Temple's bound with a proved gap for an 11-site piece of the triangular lattice in the Hubbard model

The sites, with one orbital each, lie on a triangular grid:

       1       2   3
 4   5   6   7       8
       9      10  11

The 13 nearest-neighbour bonds are 2–3, 4–5–6–7, 10–11, 1–5, 1–6, 2–7, 3–8, 5–9, 6–9, 7–10 and 8–11. The Hamiltonian is H = −t Σ hᵢⱼ + U Σ nᵢ↑nᵢ↓, where hᵢⱼ = Σσ (c†ᵢσ cⱼσ + h.c.) hops along a bond. Here t = 1 and U = 8, so energies are in units of t.

With four electrons and total spin 0, this finite lattice model has 1,210 multiplets, with energies E₀ ≤ E₁ ≤ …. We bound E₀ from both sides, using only products of the Hamiltonian with vectors.

Bounds are rounded outwards: lower ones (including Temple's ρ) down, and upper ones (the mean energies) up. Differences and percentages come from the printed numbers.

Temple's inequality says that a state with mean energy m and variance σ² gives E₀ ≥ m − σ²/(ρ − m), provided that m < ρ ≤ E₁. It follows from ⟨(H − E₀)(H − ρ)⟩ ≥ 0. A Ritz value for E₁ is an upper bound, so it can't serve as ρ. But the repulsion is positive, so no level Eⱼ falls as U grows, and at U = 0 all are known. The one-electron levels are −2.8380, −1.9797, −1.0832, −1, −0.3060, 0, 0.7303, 1, 1.5330, 1.7480 and 2.1956. Listing their occupations from the lowest up, the free singlets begin:

level | occupations | energy
E₀ | 22 | −9.6354
E₁ | 211 | −8.7389
E₂ | 2101 | −8.6557
E₃ | 21001 | −7.9617
E₄ | 121 | −7.8806
E₅ | 202 | −7.8424
E₆ | 1201 | −7.7974
E₇ | 2011 | −7.7592
E₈ | 2002 | −7.6760
E₉ | 210001 | −7.6557
E₁₀ | 12001 | −7.1034

The free E₁ gives ρ = −8.739, but at U = 8 the best trial state has m = −8.230885, which is above it. So start from E₁₀ ≥ −7.104 and raise U in steps, with the start and the steps planned from the numerical low spectrum up to the final U. Eⱼ ≥ x means that at most j levels lie below x, so finding i of them in a window under x leaves at most j − i below the window, there and at all larger U. Residuals verify each value to 10⁻⁴ (0.01 s in all, without the planning).

U | known | eigenvalues found below that | conclusion
1.25 | E₁₀ ≥ −7.104 | −7.1161, −7.2127, −7.3545, −7.3566, −7.4510, −7.4694, −7.5748 | E₃ ≥ −7.575
2.8 | E₃ ≥ −7.575 | −7.5979, −7.6810 | E₁ ≥ −7.682

So ρ = −7.682 is valid at U = 8, whereas such a chain from E₇ or E₈ is estimated to end near −8.03 or −7.99. The trial states are Lanczos vectors grown from the free ground singlet, which has Σ⟨nᵢ↑nᵢ↓⟩ = 2×0.02508 + 2×0.02646 + 2×0.02616 + 0.00200 + 0.09974 + 0.09062 + 0.04384 + 0.02674 = 0.41834, and so m ≈ −9.6354 + 8×0.41834. The tridiagonal matrix begins with −6.29, 4.39, 11.80, 1.56, 5.23 on its diagonal and 4.52, 4.96, 8.15, 4.21 beside it. Lehmann's bound is Temple's for the vector of the same Krylov space that makes it highest. Widths are shares of the 1.94 that m gains in all.

Lanczos steps | m ≥ E₀ | σ² | ρ − m | Temple | width | Lehmann | width
0 | −6.288 | 20.5 | −1.394 | no bound | – | no bound | –
1 | −7.947 | 2.92 | 0.265 | −19.0 | 570% | −18.3 | 534%
2 | −8.105 | 0.568 | 0.423 | −9.45 | 69% | −9.23 | 58%
3 | −8.197 | 0.255 | 0.515 | −8.70 | 26% | −8.52 | 17%
4 | −8.220 | 0.0585 | 0.538 | −8.33 | 5.7% | −8.300 | 4.1%
6 | −8.22984 | 0.00613 | 0.54784 | −8.242 | 0.63% | −8.2376 | 0.40%
8 | −8.2306 | 0.00128 | 0.5486 | −8.2330 | 0.12% | −8.2319 | 0.067%
10 | −8.230837 | 0.000327 | 0.548837 | −8.23144 | 0.031% | −8.23108 | 0.013%
12 | −8.230875 | 0.000055 | 0.548875 | −8.230976 | 0.0052% | −8.230923 | 0.0025%
15 | −8.230885 | 0.0000051 | 0.548885 | −8.230895 | 0.00052% | −8.230890 | 0.00026%

Taking E₀ ≈ −8.230885, after three steps the upper bound is off by 0.034 and Temple's by 0.47. The inequality allows the admixed states to sit at ρ, 0.549 above E₀, while their typical excitation energy σ²/(m − E₀) is 0.255/0.034 ≈ 7.5. The numerical E₁ ≈ −7.036 in place of ρ would narrow Temple's last bracket by a factor of 2.18. Temple's last bound is −8.230895, and Lehmann's best gives −8.230890 ≤ E₀ ≤ −8.230885. This singlet is nondegenerate, with the next at least 0.548885 higher.